Rotational levels of ²⁰⁵Tl²⁸Si up to J = 80

For the ⁴Σ⁻ state of ²⁰⁵Tl²⁸Si, with electron spin ignored, let ρ = r/(2.675 Å) > 0 be the scaled bond length and z = 1 − 1/ρ. At rotational quantum number J, in cm⁻¹,

H_J = 0.0957(−d²/dρ² + J(J + 1)/ρ²) + V, V = 146700z² − 147000z³ − 88000z⁴ − 379000z⁵ + 5300000z⁶.

The constant B = 0.0957 belongs to the reduced mass 24.617 u. V was fitted to CCSD(T)/def2-TZVPP energies from 2.41 to 3.12 Å (rms error 0.7 cm⁻¹ about its unrounded minimum) and made to keep a single well outside that range; the rounded numbers define H_J.

Bound the lowest eigenvalue E(J) for J ≤ 80, and the rotational constant B₀ = 0.0957⟨1/ρ²⟩ of the J = 0 state. All claims are about this model, not about experiment.

Bounds, including the coefficients of linear ones, the range of B₀'s percentage change and any figure marked "at least", are rounded outwards (lower ones down, upper ones up). Gaps and percentages come from the printed numbers.

By Sturm's theorem V ≥ 118430z² for all z < 1. The right side is Kratzer's potential, 118430/ρ² − 236860/ρ + 118430. Its 1/ρ² term joins the centrifugal one, leaving a Coulomb problem at any J. With g = 118430/0.0957 = 1237513.06 and n = ½ + √(g + (J + ½)²),

E(J) ≥ 118430·(1 − g/n²).

At J = 0, n = 1112.935756 and E ≥ 106.4; at J = 80, n = 1115.844481 and E ≥ 722.4. The curve 118000z², also under V and with its own g = 1233019.85, gives a lower bound β on the next level when n is raised by 1.

Trial functions ρ^p exp(−bρ) have rational moments. For J = 0 take p = 1236.76 and b = 1235, so that (2473.52 − k)⟨zᵏ⁺¹⟩ = (3.52 − 2k)⟨zᵏ⟩ + k⟨zᵏ⁻¹⟩ and ⟨z⟩ = 0.00142, ⟨z²⟩ = 0.000405321, ⟨z³⟩ = 1.073×10⁻⁶, ⟨z⁴⟩ = 4.91×10⁻⁷, ⟨z⁵⟩ = 8.47×10⁻¹⁰ and ⟨z⁶⟩ = 9.93×10⁻¹⁰. The kinetic energy is 0.0957·1235²/2472.52 = 59.0345 and ⟨V⟩ = 59.4605 − 0.1577 − 0.0432 − 0.0003 + 0.0053. The sum ε, rounded up below, is an upper bound, and with the variance σ² Temple's lower bound is ε − σ²/(β − ε).

J | Kratzer's bound | p | b | ε | σ² | β | Temple's bound
0 | 106.4 | 1236.76 | 1235 | 118.300 | 8.78 | 318.1 | 118.255
20 | 146.5 | 1237.1 | 1235 | 158.385 | 8.74 | 358.1 | 158.340
40 | 262.9 | 1236.1 | 1233 | 274.698 | 8.75 | 474.2 | 274.653
60 | 455.1 | 1234.7 | 1230 | 466.873 | 8.73 | 665.9 | 466.828
80 | 722.4 | 1232 | 1225 | 734.304 | 8.76 | 932.5 | 734.258

At J = 80 the gap between the bounds, relative to the rotational energy 616.0, is 1.9% with Kratzer's curve (200 ms) and 0.0075% with Temple's (60 ms, given β). Mixing in the powers ρ^(p−2) to ρ^(p+2) gives [734.290602, 734.290614], or 1.9×10⁻⁶% (3 ms, given β, p and b), and with ρ^(p−4) to ρ^(p+4) the gap is 1.6×10⁻⁷% (8 ms). Those nine functions give 118.286744 ≤ E(0) ≤ 118.286745, 158.371930 ≤ E(20) ≤ 158.371931, 274.684861 ≤ E(40) ≤ 274.684862, 466.859693 ≤ E(60) ≤ 466.859694 and 734.290611 ≤ E(80) ≤ 734.290612.

H_J is linear in λ = J(J + 1), so E is a minimum of linear functions and concave in λ. It lies above the chord from λ = 0 to 6480, and below the line given by the J = 0 trial function, whose ⟨1/ρ²⟩ is 2470²/(2473.52·2472.52). For all 81 values of J at once,

118.286 + 0.0950623λ ≤ E(J) ≤ 118.3 + 0.0954665λ.

At J = 40 (λ = 1640) this reads 274.188172 ≤ E ≤ 274.86506. The chord loses 0.50 there, against 12 for Kratzer's curve.

B₀ is the slope at λ = 0, so it lies between the slopes of the chords on either side. The operator is just as well defined for the unphysical λ = ±¼. Thirteen functions give E ≥ 118.2628773007 at λ = −¼, E ≤ 118.2867440938 at 0 and E ≥ 118.3106108790 at ¼, so 0.095467140 ≤ B₀ ≤ 0.095467173. Zero-point motion thus changes the rotational constant of ²⁰⁵Tl²⁸Si by −0.2434% to −0.2432%. Dunham's first-order estimate, with ω = 2√(0.0957·146700) and a₁ = −147000/146700 − 2, is B + 3B²(1 + a₁)/ω = 0.095467877, too high by at least 7.0×10⁻⁷.

Concavity also makes the rigid rotor E(0) + B₀λ an upper bound. Its certified excess, beside the usual centrifugal estimate (0.0957²/146700)λ², is:

J | excess | estimate
20 | [0.011011, 0.011028] | 0.0110127
40 | [0.167991, 0.168048] | 0.1679119
60 | [0.83678, 0.83691] | 0.836288
80 | [2.62319, 2.62342] | 2.62146

At J = 80 the estimate is too low by at least 0.0017.

Gaps and ratios use the printed bounds unless stated. Intermediate decimals and uncertified values are each rounded from full precision.